Casimir inequalities for the spin-1 Heisenberg J₁–J₃ chain

Each site n ∈ ℤ has a spin Sₙ of length 1 (ħ = 1), and

H = Σₙ [4 Sₙ·Sₙ₊₁ + Sₙ·Sₙ₊₃].

Bound the ground-state energy per site, e, in exact rationals by adding angular momenta.

Bounds and percentage ranges are rounded outwards (lower ends down, upper ends up), but a fraction's decimal after ≈ is rounded to the nearest. The gap and percentages come from the printed bounds.

Averaged over n, let x = ⟨Sₙ·Sₙ₊₁⟩ and y = ⟨Sₙ·Sₙ₊₃⟩, so that e = 4x + y. A block here is two groups of spins, with one coupling inside each and one between them. The pairs in a group of total length A add up to [A(A + 1) − Σs(s + 1)]/2, and groups of lengths A ≥ B have a scalar product in [−B(A + 1), AB]. A block's lowest level is a linear inequality on the means, and a linear program combines these.

Single bonds give x ≥ −2 and y ≥ −2, so e ≥ −8 − 2 = −10.

Blocks of three spins:
- S₂·(S₁ + S₃) ≥ −1×(2 + 1), so x ≥ −3/2 (the last optimum had −2).
- S₁·(S₂ + S₄) ≥ −1×(2 + 1), so x + y ≥ −3 (was −4).
Then e = 3x + (x + y) ≥ −9/2 − 3 = −15/2 = −7.5. An optimal point is x = −3/2, y = −3/2.

Blocks of four spins:
- S₂·(S₁ + S₃ + S₅) ≥ −1×(3 + 1), so 2x + y ≥ −4 (was −9/2).
Then e = 2x + (2x + y) ≥ −3 − 4 = −7. An optimal point is x = −3/2, y = −1. Such blocks of five or six gain nothing in x and y alone.

All two-group blocks of up to six among seven consecutive spins, with 6 unknowns, stay at −7.

From above, take products of blocks in which two groups at full length are coupled to their least total spin. The projection theorem gives the moments, and a bond between blocks has their product. Periods of 1, 2, 3, 4 and 6 sites were searched.
- Single spins, repeated every two sites: point S₁ up and S₂ down. Then x = −1 and y = −1, so e ≤ −5.
- Pairs: nothing lower was found.
- Up to four spins, repeated every six sites: couple S₁ + S₃ (spin 2) with S₂ to total spin 1, pointing up, so that, for example, ⟨S₁·S₂⟩ = −3/2, ⟨Sᶻ₁⟩ = 3/4 and ⟨Sᶻ₂⟩ = −1/2; likewise S₄ + S₆ with S₅, pointing down. Then x = (−4×3/2 − 2×9/16)/6 = −19/16 and y = (−4×9/16 − 2×1/4)/6 = −11/24, so e ≤ −125/24 ≈ −5.2083.

Numerically, weighted clusters of 8 spins certify e ≥ −6.544 (2 s), and a matrix-product state of bond dimension 32 certifies e ≤ −6.340 (0.9 s). The gap between the rational bounds −7 and −125/24 is 1.79, about 28% of |e| ≈ 6.340. By the numerical bounds, the rational lower bound's own error is 25 to 37% of that gap.

The matrix-product state has x = −1.370 and y = −0.861 (uncertified). Its excess over −7, which includes its own error, is the sum of each inequality's slack times its multiplier:

inequality | slack | multiplier | product
x ≥ −3/2 | 0.130 | 2 | 0.260
2x + y ≥ −4 | 0.399 | 1 | 0.399

These products, from the rounded means, add up to 0.659.

With coupling J on the y bonds, e = 4x + Jy. Other blocks then matter too:
- S₄·(S₁ + S₃ + S₅ + S₇) ≥ −1×(4 + 1), so x + y ≥ −5/2.
- S₄·(S₁ + S₇) ≥ −1×(2 + 1), so y ≥ −3/2.

J | optimal x, y | e ≥
0 to 4 | −3/2, −1 | −6 − J
4 to 16 | −1, −3/2 | −4 − (3/2)J